NH⁷⁺ at a bond length of 0.4, 3sσ state: a lower bound for an excited state, by cutting at its nodes

An electron moves around two fixed nuclei on the z axis: A, of charge 7, at z = −0.2, and B, of charge 1, at z = 0.2. Its distances are a from A and b from B. In atomic units, without the constant Coulomb energy between A and B,
  H = −∇²/2 + V, with V = −7/a − 1/b.
Use the prolate spheroidal coordinates λ = 5(a + b)/2 and μ = 5(a − b)/2, and let p = λ² − μ², so that λ ≥ 1, −1 ≤ μ ≤ 1 and V = 30μ/p − 40λ/p. The eigenfunctions with angular momentum 0 about the axis can be taken to be a function of λ times a function of μ. E is the energy of the one with two nodes in λ and no nodes in μ, named here by its united-atom limit. Numerically, E ≈ −3.32628 (computed). The task is to prove E ≥ −3.328 without a basis set.

On functions of λ and μ, 0.08p(H + 3.328) acts as the sum of
  L = −(λ² − 1)∂²/∂λ² − 2λ∂/∂λ + 0.26624λ² − 3.2λ and
  M = −(1 − μ²)∂²/∂μ² + 2μ∂/∂μ + 2.4μ − 0.26624μ².
Let F be L's eigenvalue with two nodes, and G be M's with no nodes. If −3.328 is replaced by a higher energy, F + G falls, because p > 0, and it vanishes at E. So the claim is that F + G ≥ 0. Numerically F ≈ 0.88277 and G ≈ −0.87921, so the two lower bounds can afford to lose 0.00356 between them.

To bound an eigenvalue with n nodes, cut the range at any n points. Vanishing there is n conditions, so by the min–max principle the eigenvalue is at least the lowest of the pieces' own lowest eigenvalues, for functions that vanish at the cuts. Nothing is lost if the cuts are at the true nodes. By Barta's inequality, a piece's lowest eigenvalue is at least the infimum of w = Lφ/φ, or Mφ/φ, for any smooth φ that is positive inside it. Take φ to be exp(−S) times a factor that vanishes at the cuts, with separate coefficients in S on each piece. Each round works on one variable, and first tries moving its cuts, if any are free to move. If there are none, or that wins back too little of the loss, it adds a term instead. The terms to try are drawn at random from a short list, with some constants sized from the computed mean of λ on its outermost piece. They are judged by the total over the pieces, since moving the cuts can share out a gain. Optimized values are only computed. The losses come from the printed numbers, as does the final percentage, which is rounded up.

A hydrogen-like 3s orbital with this energy has its radial nodes at r ≈ 0.246 and 0.917. At that distance from the axis in the midplane, λ = √(1 + 25r²), so first cut at λ = 1.6 and 4.7. With only λ in S, some piece has no bound (computed), so include ln(λ) too.
On 1 ≤ λ ≤ 1.6, with φ = (1.6 − λ) exp(−αλ − β ln(λ)),
  w = −β(λ² − 1)/λ² + 2β + (2α − 3.2)λ + 0.26624λ² − 2β(λ² − 1)/(λ(1.6 − λ)) − 2α(λ² − 1)/(1.6 − λ) + 2λ/(1.6 − λ) − (β/λ + α)²(λ² − 1).
The best choice is α ≈ 1.05 and β ≈ −0.080, for which inf w ≈ 2.34.
On 1.6 ≤ λ ≤ 4.7, with φ = (4.7 − λ)(λ − 1.6) exp(−αλ − β ln(λ)),
  w = −β(λ² − 1)/λ² + 2β + (2α − 3.2)λ + 0.26624λ² + 2β(6.3 − 2λ)(λ² − 1)/(λ(4.7 − λ)(λ − 1.6)) − (2 + 12.6λ − 6λ²)/((4.7 − λ)(λ − 1.6)) + 2α(6.3 − 2λ)(λ² − 1)/((4.7 − λ)(λ − 1.6)) − (β/λ + α)²(λ² − 1).
The best choice is α ≈ 0.402 and β ≈ 0.483, for which inf w ≈ 0.30.
On λ ≥ 4.7, with φ = (λ − 4.7) exp(−αλ − β ln(λ)),
  w = −β(λ² − 1)/λ² + 2β + (2α − 3.2)λ + 0.26624λ² + 2β(λ² − 1)/(λ(λ − 4.7)) + 2α(λ² − 1)/(λ − 4.7) − 2λ/(λ − 4.7) − (β/λ + α)²(λ² − 1).
The best choice is α ≈ 0.515 and β ≈ −1.20, for which inf w ≈ −0.84.

μ needs no cut.
On −1 ≤ μ ≤ 1, with φ = exp(−αμ),
  w = −α²(1 − μ²) + (2.4 − 2α)μ − 0.26624μ².
The best choice is α ≈ 0.891, for which inf w ≈ −0.975.

Round 1. The bounds lose 1.7 on F and 0.096 on G, so work on F. The lowest piece is λ ≥ 4.7. A piece's level rises as it shrinks, so adjust the cuts numerically, towards equal bounds. Rounded, the new cuts are at λ = 1.85 and 5.25, and inf w on the pieces is 0.782, 0.794 and 0.778.

Round 2. The bounds lose 0.10 on F and 0.096 on G, so work on F. An attempt to move the cuts gains little. The piece whose bound is furthest below its own computed level is λ ≥ 5.25, where the best S is about 0.5159λ − 1.35 ln(λ), for which w is 11.88, 1.50, 0.79, 1.93 and 4.93 at λ = 5.5, 6.7, 9.1, 15.2 and 27.2. Try another term in S:
  term | inf w on each piece
  ln(10 + λ) | 0.792, 0.797, 1.101
  λ² | 0.792, 0.797, 0.778
  ln(1 + λ) | 0.791, 0.798, 1.120
On the unbounded piece, λ² or λ³ would send w to −∞, so neither is ever used there, and the last entry in such a row is just the old bound.
Keep ln(1 + λ), which has the highest total, so that S = αλ + β ln(λ) + γ ln(1 + λ).

Round 3. The bounds lose 0.092 on F and 0.096 on G, so work on G. The best S is about 0.89μ, for which w is −0.924, −0.971, −0.792, −0.460 and 0.040 at μ = −0.9, −0.5, 0, 0.4 and 0.8. Try another term in S:
  term | inf w
  μ⁴ | −0.948
  1/(2 − μ) | −0.922
  ln(2 + μ) | −0.931
  ln(1 + μ²) | −0.923
Keep 1/(2 − μ), so that S = αμ + β/(2 − μ).

Round 4. The bounds lose 0.092 on F and 0.043 on G, so work on F. The lowest piece is 1 ≤ λ ≤ 1.85. A piece's level rises as it shrinks, so adjust the cuts numerically, towards equal bounds. Rounded, the new cuts are at λ = 1.8312 and 5.1798, and inf w on the pieces is 0.8779, 0.8775 and 0.8776.

Round 5. The bounds lose 0.0053 on F and 0.043 on G, so work on G. The best S is about 0.817μ + 0.71/(2 − μ), for which w is −0.896, −0.917, −0.812, −0.673 and −0.668 at μ = −0.9, −0.5, 0, 0.4 and 0.8. Try another term in S:
  term | inf w
  μ³ | −0.89746
  1/(2 + μ) | −0.90346
  ln(2 − μ) | −0.87951
  ln(1 + μ²) | −0.90594
Keep ln(2 − μ), so that S = αμ + β/(2 − μ) + γ ln(2 − μ).

Round 6. The bounds lose 0.0053 on F and 0.00030 on G, so work on F. An attempt to move the cuts gains little. The piece whose bound is furthest below its own computed level is λ ≥ 5.1798, where the best S is about 0.50079λ − 5.638 ln(λ) + 4.92 ln(1 + λ), for which w is 2.1698, 0.8853, 0.8868, 0.9772 and 3.5387 at λ = 5.4, 6.6, 9.1, 15.1 and 27.1. Try another term in S:
  term | inf w on each piece
  1/(10 + λ) | 0.8790, 0.8776, 0.8776
  λ² | 0.8791, 0.8776, 0.8776
  1/(1 + λ) | 0.8789, 0.8776, 0.8895
  λ³ | 0.8791, 0.8776, 0.8776
  ln(10 + λ) | 0.8790, 0.8776, 0.8838
Keep 1/(1 + λ), which has the highest total, so that S = αλ + β ln(λ) + γ ln(1 + λ) + δ/(1 + λ).

Round 7. The bounds lose 0.0052 on F and 0.00030 on G, so work on F. The lowest piece is 1.8312 ≤ λ ≤ 5.1798. A piece's level rises as it shrinks, so adjust the cuts numerically, towards equal bounds. Rounded, the new cuts are at λ = 1.8307 and 5.1774, and inf w on the pieces is 0.88129, 0.88145 and 0.88121.

The bounds are now about 0.88121 and −0.87951, whose sum is safely positive. So it is enough to prove F ≥ 0.8804 and G ≥ −0.8804. On each piece, try subsets of the terms, and keep the fewest that leave room for rounding. Round their coefficients one at a time, optimizing the rest again. With these rounded coefficients, each piece's inequality is one for a polynomial on an interval, and is proved by Bernstein subdivision:
  1 ≤ λ ≤ 1.8307: φ = (1.8307 − λ) exp(−S) with S = 1.3119λ − 0.308 ln(λ) − 2.1 ln(1 + λ) − 3/(1 + λ) gives w ≥ 0.8804
  1.8307 ≤ λ ≤ 5.1774: φ = (5.1774 − λ)(λ − 1.8307) exp(−S) with S = 0.5159λ − 0.102 ln(1 + λ) gives w ≥ 0.8804
  λ ≥ 5.1774: φ = (λ − 5.1774) exp(−S) with S = 0.51592λ − 16.592 ln(λ) + 15.44 ln(1 + λ) − 15/(1 + λ) gives w ≥ 0.8804
  −1 ≤ μ ≤ 1: φ = exp(−S) with S = 0.543μ − 0.143/(2 − μ) − 1.1 ln(2 − μ) gives w ≥ −0.8804
Hence F + G ≥ 0, and E ≥ −3.328, which is within 0.052% of the computed E.